Three charges: a moment bootstrap for the energy, and which identities to add

Particles 1, 2 and 3 move with masses 1, 1 and 0.2 and charges −1, −1 and 2, and their centre of mass is at rest. The distances of 1 and 2 from 3 are a and b, and from each other u. Throughout, ∇² stands for Σ∇ᵢ²/mᵢ and ∇f·∇g for Σ∇ᵢf·∇ᵢg/mᵢ, summed over the moving particles. E is the ground-state energy. In units with ħ = 1, in which the Coulomb energy of unit charges at unit distance is 1,
  H = −∇²/2 + V, with V = −2/a − 2/b + 1/u.
A large variational calculation gives E ≈ −0.529521 (computed), and the continuum starts at −1/3. The task is to prove a lower bound without a basis set.

Use Hylleraas's coordinates s = a + b, t = a − b and u. Let p = ab, and let c = (a² + b² − u²)/(2ab) be the cosine of the angle at 3. So V = 1/u − 2s/p, and the configurations are |t| ≤ u ≤ s. The lowest state is unique and has no nodes, so it is a function of s, t and u that is even in t. With Δ = ∇²,
  |∇s|² = 12 + 10c, |∇t|² = 12 − 10c, |∇u|² = 2, ∇s·∇t = 0, ∇s·∇u = s(1 − c)/u, ∇t·∇u = t(1 + c)/u, Δs = 12s/p, Δt = −12t/p, Δu = 4/u.

Let ψ be the lowest state, ⟨X⟩ the mean of X with weight |ψ|², and g = ∇ ln ψ. For any function f, ⟨f(H − E)⟩ = 0, which after integrating by parts reads
  ⟨f|g|²/2 + f(V − E) − Δf/4⟩ = 0.
For any vector field Y, integrating by parts gives
  ⟨Y·g + div Y/2⟩ = 0,
where div(h∇v) = ∇h·∇v + hΔv. Here Y and ∇f must stay bounded near the charges, have no jumps, and grow at most like a power, so that no boundary term is left. The bootstrap keeps a few of these identities, forgets that they come from a wave function, and allows any probability distribution of the configuration and of g that satisfies them. The bound is the lowest energy of any allowed distribution. An identity that this distribution already satisfies can't improve it alone. One that it violates may not either, if other distributions tie with it. To prove a bound, add the identities with multipliers, so that f and Y become sums, and κ multiplies the virial theorem, ⟨|g|²/2 − V′/2⟩ = 0, where V′ is the derivative of V with respect to a dilation, which multiplies each term by its degree in length. Completing the square in g gives
  ⟨f(V − E) − κV′/2 − Δf/4 + div Y/2 − |Y|²/(2(f + κ))⟩ ≤ 0, provided that f ≥ 0 and f + κ ≥ 0.
So if the function in these brackets is nowhere negative with E₀ in place of E, then (E − E₀)⟨f⟩ ≥ 0, and E ≥ E₀. “Proved” means that this was verified rigorously for all configurations by Bernstein subdivision. Proved bounds are rounded down, and the gaps and their percentages come from the bounds and E as printed. Limits are for ε → 0⁺, and a vanishing probability can still add to a mean that is large there. The distributions are rounded, so they meet even the kept identities only to within about 3% of their terms.

Each round scans a list of 25 simple identities for single additions, taking each f with its matching Y. It also looks for groups, by adding all the identities up to some degree and, if they gain, dropping the least useful in turn. It sets aside additions that gain too little, are numerically doubtful, or would bring more than 8 new identities or 20 in all. Of the rest it keeps the one with the largest estimate of ln(old gap/new gap)/(n + 1), even if another has a better bound. Here n is the number of identities added, and the gap is to the computed E. Any other additions shown are picked afterwards, and only if their bounds are worse and don't nearly tie. The tests on the distributions also come afterwards, and play no part in the choice.

Start with (1) and (2):
  (1) f = 1: ⟨|g|²⟩/2 + ⟨1/u⟩ − 2⟨s/p⟩ − E = 0.
  (2) Y = ∇s: ⟨∇s·g⟩ + 6⟨s/p⟩ = 0.
With f = 1 and Y = 0.334∇s, E ≥ −1.23 is proved, which leaves a gap of 0.70 to the computed E.
The allowed distribution with the lowest energy is about this one (computed), which no wave function has:
  probability 1 at s = 2/ε, t = 1/ε, u = 1/ε (both far away, in line on the same side of 3), with g = −0.334∇s
  probability 0.61ε at s = 5 + ε, t = 5, u = 5 (particle 2 at 3, in line on the same side of 3), with g = −0.334∇s

Round 1. Some of the candidate identities, tested on this distribution with E = −1.23:
  (3) The virial theorem, from ⟨[H, G]⟩ = 0 for the generator G of dilations: ⟨|g|²⟩/2 + ⟨1/u⟩/2 − ⟨s/p⟩ = 0.
    Here the left side is 1.23 + 0 − 1.22 ≈ 0.01.
  (4) f = u: ⟨u|g|²⟩/2 − ⟨1/u⟩ + 1 − 2⟨su/p⟩ − E⟨u⟩ = 0.
    Here the left side tends to +∞.
  (5) Y = u∇s: ⟨u∇s·g⟩ + ⟨s(1 − c)/u⟩/2 + 6⟨su/p⟩ = 0.
    Here the left side tends to −∞.
  (6) Y = t∇t: ⟨t∇t·g⟩ + 6 − 6⟨t²/p⟩ − 5⟨c⟩ = 0.
    Here the left side is 0 + 6.0 − 44.6 − 5.0 ≈ −43.6.
  (7) f = s²: ⟨s²|g|²⟩/2 − 6 + ⟨s²/u⟩ − 6⟨s²/p⟩ − 5⟨c⟩ − 2⟨s³/p⟩ − E⟨s²⟩ = 0.
    Here the left side tends to +∞.
  (8) Y = s²∇s: ⟨s²∇s·g⟩ + 2⟨s(6 + 5c)⟩ + 6⟨s³/p⟩ = 0.
    Here the left side tends to −∞.
  (9) Y = ∇u: ⟨∇u·g⟩ + 2⟨1/u⟩ = 0.
    Here the left side is 0 + 0 ≈ 0.00.
  (10) Y = u∇u: ⟨u∇u·g⟩ + 3 = 0.
    Here the left side is 0 + 3.00 ≈ 3.00.
Adding identities to those kept so far would give (computed):
  (3): no gain (meaning under about 1% of what is left to gain)
  (7) and (8): no gain
  (9): no gain
  (4), (5), (6) and (10): E ≥ −0.58
Keep (4), (5), (6) and (10). Leaving one of them out would give, for example (computed):
  (4), (5) and (6) alone: E ≥ −0.67
With f = 1 + 0.27u and Y = (0.336 + 0.05u)∇s − 0.042t∇t + 0.1u∇u, E ≥ −0.579 is proved, which leaves a gap of 0.049.
The allowed distribution with the lowest energy is about this one (computed), which no wave function has:
  probability 1 at s = 7.07, t = 2.96, u = 4.64 (68° apart as seen from 3), with g = −0.252∇s + 0.055∇t − 0.206∇u
  probability 0.075ε² at s = 1/ε² + 1/ε, t = 1/ε², u = 1/ε² + 1/ε (both far away, in line on opposite sides of 3), with g = −0.185∇s + 0.156∇t − 0.37∇u
  probability 0.0069ε² at s = ε + ε², t = ε, u = ε (both at 3, in line on the same side of 3), with g = −0.336∇s

Round 2. Some of the candidate identities, tested on this distribution with E = −0.579:
  (9) as above.
    Here the left side is −0.601 + 0.431 ≈ −0.170.
  (11) f = s: ⟨s|g|²⟩/2 + ⟨s/u⟩ − 3⟨s/p⟩ − 2⟨s²/p⟩ − E⟨s⟩ = 0.
    Here the left side is 4.25 + 1.52 − 2.10 − 9.70 + 4.14 ≈ −1.89.
  (12) Y = s∇s: ⟨s∇s·g⟩ + 6 + 6⟨s²/p⟩ + 5⟨c⟩ = 0.
    Here the left side is −29.6 + 6.0 + 29.1 + 1.9 ≈ 7.4.
  (3) as above.
    Here the left side is 0.596 + 0.108 − 0.700 ≈ 0.004.
Adding identities to those kept so far would give (computed):
  (9): E ≥ −0.570
  (11) and (12): no gain
  (3): no gain
Keep (9). With f = 1 + 0.3485u and Y = (0.35 + 0.0662u)∇s − 0.05t∇t + (0.138u − 0.16)∇u, E ≥ −0.571 is proved, which leaves a gap of 0.041.

Round 3. Some of the candidate identities:
  (13) Y = s∇u: ⟨s∇u·g⟩ + ⟨s(5 − c)/u⟩/2 = 0.
  (14) f = t²: ⟨t²|g|²⟩/2 + ⟨5c − 6⟩ + ⟨t²/u⟩ + 6⟨t²/p⟩ − 2⟨st²/p⟩ − E⟨t²⟩ = 0.
  (15) Y = t²∇s: ⟨t²∇s·g⟩ + 6⟨st²/p⟩ = 0.
  (16) Y = st∇t: ⟨st∇t·g⟩ + ⟨s(6 − 5c)⟩ − 6⟨st²/p⟩ = 0.
  (17) f = u²: ⟨u²|g|²⟩/2 − 3 + ⟨u⟩ − 2⟨su²/p⟩ − E⟨u²⟩ = 0.
  (18) Y = u²∇s: ⟨u²∇s·g⟩ + ⟨s(1 − c)⟩ + 6⟨su²/p⟩ = 0.
Adding identities to those kept so far would give (computed):
  (11) and (12): E ≥ −0.569
  (7) and (8): no gain
  (3), (7), (11), (12), (13), (14), (15) and (16): E ≥ −0.537
  (17) and (18): no gain
  (3): E ≥ −0.569
Keep (3), (7), (11), (12), (13), (14), (15) and (16). Leaving one of them out would give, for example (computed):
  (3), (7), (11), (12), (13), (14) and (15) alone: E ≥ −0.551
  (7), (11), (12), (13), (14), (15) and (16) alone: E ≥ −0.542
With f = 1 + 0.151s + 0.308u + 0.001s² + 0.0087t², Y = (0.56201 + 0.047s + 0.04u + 0.0021t²)∇s + (−0.056t − 0.0012st)∇t + (−0.54 − 0.024s + 0.277u)∇u and κ = 0.8, E ≥ −0.5376 is proved, which leaves a gap of 0.0081.
One more round was tried, but did not end in a better proved bound.

With 15 identities, the gap is 1.2% of the first one, and 4.1% of the binding energy.